Gap of a frustration-free condensate with 5 modes

N bosons with annihilators a, b, c, d, e have the Hamiltonian H/N, where H = 3B₁†B₁ + 3B₂†B₂ + 3B₃†B₃ + B₄†B₄ + 2B₅†B₅ + 2B₆†B₆ + 2B₇†B₇ and
B₁ = a² − ab
B₂ = a² − c²
B₃ = ac − bc
B₄ = ad − cd
B₅ = ae − be
B₆ = bd − cd
B₇ = be − ce
Bound the least nonzero level Δ as N → ∞.

All bounds are rounded outwards (lower ones down, upper ones up). The percentage width comes from the printed bounds.

H is a sum of positive terms hᵢⱼ, one for each pair of particles. On monomials in the creation operators it acts by differentiation, and is an integer matrix. It conserves n(d) and n(e). Two particles: H = [[12,−3,−6], [−6,3,0], [−6,0,6]] on a²,ab,c²; H = [[3,−3], [−3,3]] on ac,bc; H = [[1,0,−1], [0,2,−2], [−1,−2,3]] on ad,bd,cd; H = [[2,−2,0], [−2,4,−2], [0,−2,2]] on ae,be,ce; and H = 0 on any other pair. So a pair term has norm at most 16.685.

Upper bounds. A condensate φ on which every B vanishes has zero energy. Move one boson to an eigenvector of the weighted sum of ∇B∇Bᵀ/|φ|². That state is an eigenstate of H/N up to an error of order 1/√N, so each nonzero eigenvalue x is at least Δ. A search for condensates with low x gave these examples. By amplitudes a:b:c:d:e,
0:1:0:0:0 has [[3,0,0,0,0], [0,0,0,0,0], [0,0,3,0,0], [0,0,0,2,0], [0,0,0,0,4]], x(x − 2)(x − 3)²(x − 4) = 0, so Δ ≤ 2.
0:0:0:1:0 has [[1,0,−1,0,0], [0,2,−2,0,0], [−1,−2,3,0,0], [0,0,0,0,0], [0,0,0,0,0]], x³(x² − 6x + 6) = 0, so Δ ≤ 3 − √3 ≤ 1.26795.
0:0:0:0:1 has [[2,−2,0,0,0], [−2,4,−2,0,0], [0,−2,2,0,0], [0,0,0,0,0], [0,0,0,0,0]], x³(x − 2)(x − 6) = 0, so Δ ≤ 2.
0:0:0:6:1 has [[38,−2,−36,0,0], [−2,76,−74,0,0], [−36,−74,110,0,0], [0,0,0,0,0], [0,0,0,0,0]]/37, x³(1369x² − 8288x + 8652) = 0, so Δ ≤ 1.341.
1:1:1:6:0 has [[18,−2,−16,0,0], [−2,26,−24,0,0], [−16,−24,40,0,0], [0,0,0,0,0], [0,0,0,0,0]]/13, x³(169x² − 1092x + 1392) = 0, so Δ ≤ (42 − 2√93)/13 ≤ 1.748.
6:6:6:36:1 has [[1946,−218,−1728,0,0], [−218,2812,−2594,0,0], [−1728,−2594,4322,0,0], [0,0,0,0,0], [0,0,0,0,0]]/1405, x³(1974025x² − 12757400x + 16273884) = 0, so Δ ≤ 1.749.

Lower bounds. H² sums products of pair terms that coincide (≥ 0), share one particle (T) or are disjoint (R ≥ 0). If T + tR ≥ κH for n particles and some fixed t, averaging over the n-subsets of N particles gives T + tR(n − 3)/(N − 3) ≥ κH(N − 2)/(n − 2). For large N the left side is at most H², so Δ ≥ κ/(n − 2). For n = 3, κ is the least generalized eigenvalue away from the zero mode. On the worst classes of connected states on which H acts:
a³,a²b,ab²,ac²,bc²: H = [[36,−6,0,−6,0], [−18,18,−6,0,−6], [0,−6,6,0,0], [−18,0,0,12,−6], [0,−6,0,−6,12]], T = [[918,−234,36,−180,72], [−702,252,−54,108,−72], [108,−54,18,0,0], [−540,108,0,180,−108], [216,−72,0,−108,108]], 4κ⁴ − 171κ³ + 1845κ² − 5724κ + 2592 = 0, κ = 0.5432
a²c,abc,b²c,c³: H = [[18,−6,0,−18], [−12,9,−6,0], [0,−3,6,0], [−6,0,0,18]], T = [[270,−99,36,−324], [−198,108,−54,108], [36,−27,18,0], [−108,18,0,216]], 2κ³ − 51κ² + 315κ − 216 = 0, κ = 0.7816
a²d,abd,acd,b²d,bcd,c²d: H = [[14,−3,−1,0,0,−6], [−6,6,−2,0,−1,0], [−2,−2,7,0,−3,−2], [0,0,0,4,−2,0], [0,−1,−3,−4,8,−4], [−6,0,−1,0,−2,12]], T = [[50,−15,−5,0,18,−46], [−30,22,−7,0,−4,8], [−10,−7,32,12,−23,−6], [0,0,6,8,−14,8], [36,−4,−23,−28,50,−54], [−46,4,−3,8,−27,90]], 221κ⁵ − 4173κ⁴ + 26013κ³ − 58314κ² + 13923κ + 58212 = 0, κ = −0.7669
a²e,abe,ace,b²e,bce,c²e: H = [[16,−5,0,0,0,−6], [−10,9,−2,−4,0,0], [0,−2,7,0,−5,0], [0,−2,0,8,−2,0], [0,0,−5,−4,9,−4], [−6,0,0,0,−2,10]], T = [[128,−68,6,20,12,−48], [−136,84,−20,−44,14,24], [12,−20,44,28,−50,12], [20,−22,14,32,−22,8], [24,14,−50,−44,72,−52], [−48,12,6,8,−26,56]], 737κ⁵ − 18820κ⁴ + 158568κ³ − 481968κ² + 378792κ + 122112 = 0, κ = −0.2419
ad²,bd²,cd²: H = [[2,0,−2], [0,4,−4], [−2,−4,6]], T = [[4,4,−8], [4,16,−20], [−8,−20,28]], κ² − 6κ + 6 = 0, κ = 3 − √3
ade,bde,cde: H = [[3,−2,−1], [−2,6,−4], [−1,−4,5]], T = [[4,−4,0], [−4,24,−20], [0,−20,20]], 7κ² − 40κ + 40 = 0, κ = (20 − 2√30)/7
That proves nothing.
For n = 4, t = 1, κ is the least generalized eigenvalue away from the zero mode. On the worst classes of connected states on which H acts:
the 8 states connected to a⁴: κ = 1.402
a³c,a²bc,ab²c,ac³,b³c,bc³: H = [[45,−9,0,−18,0,0], [−27,27,−12,0,0,−18], [0,−12,15,0,−9,0], [−18,0,0,27,0,−9], [0,0,−3,0,9,0], [0,−6,0,−9,0,27]], T + R = [[1944,−540,108,−972,0,324], [−1620,918,−378,540,108,−648], [324,−378,288,0,−162,108], [−972,180,0,864,0,−432], [0,36,−54,0,54,0], [324,−216,36,−432,0,648]], 14κ⁵ − 1479κ⁴ + 53298κ³ − 804816κ² + 4678560κ − 6158592 = 0, κ = 1.822
the 10 states connected to a³d: κ = 0.6858
a²d²,abd²,acd²,b²d²,bcd²,c²d²: H = [[16,−3,−2,0,0,−6], [−6,9,−4,0,−2,0], [−4,−4,11,0,−3,−4], [0,0,0,8,−4,0], [0,−2,−3,−8,13,−8], [−6,0,−2,0,−4,18]], T + R = [[112,−26,−22,0,36,−88], [−52,72,−42,8,−24,32], [−44,−42,112,24,−34,−52], [0,4,12,64,−64,32], [72,−24,−34,−128,184,−196], [−88,16,−26,32,−98,272]], 495κ⁵ − 22226κ⁴ + 363894κ³ − 2668536κ² + 8317944κ − 7231104 = 0, κ = 1.364
So Δ ≥ 0.342.

Lower bounds on Δ as n grows. Knabe's version uses only the n-particle gap ε and the pair term's norm, and the other columns are κ/(n − 2):
n | largest matrix | gap ε of H ≥ | Knabe (ε − 16.685)/(n − 2) | t = 0 | t = 1 | t = 100 | seconds
3 | 6 | 2.535 | none | fails (≈ −0.77) | fails (≈ −0.77) | fails (≈ −0.77) | 0.03
4 | 10 | 3.803 | none | 0.0457 | 0.342 | 1.26794 | 0.1
5 | 15 | 5.071 | none | 0.335 | 0.753 | 1.26794 | 0.1
7 | 28 | 7.607 | none | 0.597 | 1.14 | 1.26794 | 0.2
10 | 55 | 11.41 | none | 0.648 | 1.26794 | 1.26794 | 0.6
15 | 120 | 17.75 | 0.0819 | 0.677 | 1.26794 | 1.26794 | 2

So 1.26794 ≤ Δ ≤ 1.26795, a width of under 0.001% of the upper bound. A worst state (uncertified) at n = 15, t = 100 has mean composition 4:2:<1:94:≈0%, against 0:0:0:100:0% for the best condensate above.